A moment bootstrap for the Hubbard model on a two-dimensional net with four-rings, 8-rings and four sites per cell at n = 1

Spin-½ electrons move on an infinite two-dimensional lattice with sites A, B, C and D in each cell. Each cell's bonds, with the far end's cell offset in brackets, are of four types:
  α: A–C, A–D
  β: B–C, B–D
  γ: C–D(0,1)
  δ: B–B(1,1)
Coordination numbers are 2 for A, 4 for B, and 3 for C and D.

  H = −Σ_bonds t T_ij + Σ_sites (U/2) q_i²,

with T_ij = Σ_σ (c†_iσ c_jσ + h.c.) and q_i = n_i − 1. Here t = 1 and U = 8. There is n = 1 electron per site, and e is the ground-state energy per site. Which families of operators raise the lower bound on e most?

Bounds on e are rounded outwards (lower ones down, upper ones up). Gaps and percentages come from the rounded bounds.

For any operators O_a, the matrix ⟨O_a† O_b⟩ is positive semidefinite. The expectation values (moments) of a ground state averaged over the symmetries of H, particle–hole included, obey this. So the least energy of all symmetric moments that do, and that have the given density, is a lower bound, which a sum of squares certifies. Sites are named by position, so B10 is site B of cell (1,0). The equations of motion
  [c↑(A00), H] = 8(n↓(A00) − ½) c↑(A00) − [c↑(C00) + c↑(D00)],
  [c↑(B11), H] = −[c↑(B00) + c↑(C11) + c↑(D11) + c↑(B22)] + 8(n↓(B11) − ½) c↑(B11),
  [c↑(C00), H] = −[c↑(A00) + c↑(B00) + c↑(D01)] + 8(n↓(C00) − ½) c↑(C00)
suggest which O to try.

Positive density matrices on single bonds, kept throughout, give e ≥ −1.6056. At that optimum the amplitudes g = ⟨c†_i↑ c_j↑⟩ around site B have Σg² = 4 × 0.416² ≈ 0.692, above Pauli's limit ⟨n↑⟩(1 − ⟨n↑⟩) = 0.500 × 0.500 ≈ 0.250. Operators are taken from windows: those of radius 0 to 2, counted in bonds, around the sites B00 C00 hold 2, 7 and 16 sites. Taking as O every c_i and c†_i in the largest window gives −1.1967. That optimum has Σg² = 2 × 0.230² + 2 × 0.231² ≈ 0.213. The site is empty, spin up, spin down or doubly occupied with probabilities 0.0284, 0.4716, 0.4716 and 0.0284, for which Cauchy–Schwarz allows 0.4716(√0.0284 + √0.0284)² ≈ 0.054, so no state has these moments. Adding b_iσ = (2n_i,−σ − 1)c_iσ gives −0.5950. With windows of radius 0, 1 and 2 this bound is −1.6056, −0.6239 and −0.5950.

Upper bounds come from trial states. Uncorrelated sites, filled at random so as to minimize just the on-site terms, have energy 0. A Hartree–Fock state in a doubled cell (local spins up to 0.47, hardly any net spin) gives e ≤ −0.3591. Separate strips holding 11/12 of the bonds, in matrix-product states of bond dimension 120, give e ≤ −0.3973. A gap is the distance from a lower bound to −0.3973, relative to the energy 0.3973 gained over the uncorrelated sites.

Each round now tries every remaining family and keeps the best. One-site operators fill the window of radius 2, and the others that of radius 1, which has 7 bonds. Here a pair i, j is a bond; a triple i, j, k is any three connected sites; l is two bonds from i; S is the spin. Adjoints and all spin components are included. The 3-site ρ is the density matrix of the sites A00 B00 C00, A00 C00 D01 and B00 C00 B11. A ground state also has ⟨[H, O]⟩ = 0, which is tried for number-conserving O of low degree whose equation needs no new moments. Each entry is the rise of the rounded lower bound, in percent of the distance 0.1977 from −0.5950 to the upper bound, and 0 stands for anything under 0.05.
family | new moments at first | round 1 | round 2 | round 3 | round 4 | round 5 | round 6
{n_i, n_i², S_i, c†_i c_j} | 191 | 0 | 0 | 0 | 0.3 | 0.3 | 0
{c_i c_i, c_i c_j} | 61 | 0 | 0 | 0 | 0.1 | 0.1 | 0
q_i c_j | 103 | 8.5 | 0.4 | 0.3 | 1.2 | 1.8 | kept
S_i c_j | 113 | 41.0 | kept | kept | kept | kept | kept
c†_i c_j c_j | 99 | 1.6 | 0.3 | 0.3 | 0.8 | 0.9 | 1.1
S_i S_j | 27 | 0 | 0 | 0 | 0 | 0 | 0
q_i q_j | 18 | 0 | 0 | 0 | 0 | 0 | 0
S_i b_j | 113 | 25.9 | 8.6 | kept | kept | kept | kept
c†_i c_j c_k | 620 | 5.8 | 4.9 | 3.0 | kept | kept | kept
c†_i c_l | 78 | 0 | 0 | 0 | 0 | 0 | 0
q_i c_l | 145 | 0.5 | 0.4 | 0.2 | 0.5 | 0.7 | 0.5
S_i S_l | 50 | 0 | 0 | 0 | 0 | 0 | 0
3-site ρ | 114 | 0.7 | 1.7 | 1.6 | 0.7 | 0.7 | 0.8
⟨[H, O]⟩ = 0 | 0 | 0.1 | 0.4 | 0.3 | 2.1 | kept | kept
Once c†_i c_j c_k is in, the gain from ⟨[H, O]⟩ = 0 grows from 0.3% to 2.1%. Once S_i c_j is in, the gain from 3-site ρ grows from 0.7% to 1.7%. Most of what S_i b_j offered in round 1 is also supplied by S_i c_j. Most of what q_i c_j offered in round 1 is also supplied by S_i c_j.

In the ladder each row adds to those above it. The last columns are some uncertified means at one optimum. Sums and limits use their unrounded values.
added | moments | largest matrix | seconds for this solve alone | lower bound | gap | q_i² on C and D | T_ij on α | T_ij on β | T_ij on γ | T_ij on δ | Σg² | its Cauchy–Schwarz limit
bonds only | 27 | 4 | <0.1 | −1.6056 | 304% | 0.223 | 1.664 | 1.664 | 1.664 | 1.664 | 0.692 | 0.173
c_i | 44 | 16 | <0.1 | −1.1967 | 201% | 0.073 | 1.043 | 0.920 | 1.043 | 0.926 | 0.213 | 0.054
b_i | 93 | 32 | <0.1 | −0.5950 | 50% | 0.105 | 0.696 | 0.618 | 0.722 | 0.655 | 0.101 | 0.110
S_i c_j | 206 | 46 | <0.1 | −0.5139 | 29% | 0.107 | 0.644 | 0.553 | 0.704 | 0.679 | 0.096 | 0.119
S_i b_j | 345 | 60 | 0.1 | −0.4969 | 25% | 0.107 | 0.632 | 0.557 | 0.677 | 0.669 | 0.095 | 0.121
c†_i c_j c_k | 1178 | 126 | 2 | −0.4910 | 24% | 0.107 | 0.625 | 0.545 | 0.677 | 0.672 | 0.094 | 0.120
⟨[H, O]⟩ = 0 | 1178 | 126 | 1 | −0.4869 | 23% | 0.108 | 0.624 | 0.522 | 0.690 | 0.692 | 0.094 | 0.122
q_i c_j | 1330 | 140 | 3 | −0.4834 | 22% | 0.107 | 0.622 | 0.520 | 0.685 | 0.690 | 0.093 | 0.121
c†_i c_j c_j | 1501 | 154 | 5 | −0.4812 | 21% | 0.106 | 0.620 | 0.516 | 0.676 | 0.681 | 0.091 | 0.120
all the others at once | 2239 | 172 | 7 | −0.4786 | 20% | 0.106 | 0.616 | 0.519 | 0.670 | 0.674 | 0.090 | 0.120
A spin with four neighbours has Σ_j S_i·S_j ≥ −1.5. In the row 'b_i', site B holds a spin with probability 0.874, which allows −1.311, yet the sum is −1.741. The later rows respect this to 0.01 at that site.

From the bound −0.4812 after round 6, leaving out c_i costs 0.0320; S_i c_j costs 0.0208; b_i costs 0.0198; c†_i c_j c_k costs 0.0124; S_i b_j costs 0.0065; ⟨[H, O]⟩ = 0 costs 0.0061; q_i c_j costs 0.0040; c†_i c_j c_j costs 0.0022.

The gap 0.0813 of the best bound splits among the terms of H by the difference of their uncertified means:
term | coefficient per site | mean in the bound | in the best trial state | part of the gap
q_i² on A | 1 | 0.0741 | 0.0662 | −0.008
q_i² on B | 1 | 0.1392 | 0.0884 | −0.051
q_i² on C and D | 2 | 0.1060 | 0.0887 | −0.035
T_ij on α bonds | −0.5 | 0.6162 | 0.5709 | 0.023
T_ij on β bonds | −0.5 | 0.5193 | 0.5035 | 0.008
T_ij on γ bonds | −0.25 | 0.6702 | 0.4946 | 0.044
T_ij on δ bonds | −0.25 | 0.6739 | 0.2743 | 0.100

Result: −0.4786 ≤ e ≤ −0.3973, a gap of 20%. The best mean-field energy found, −0.3591, is too high by 0.0382 to 0.1195.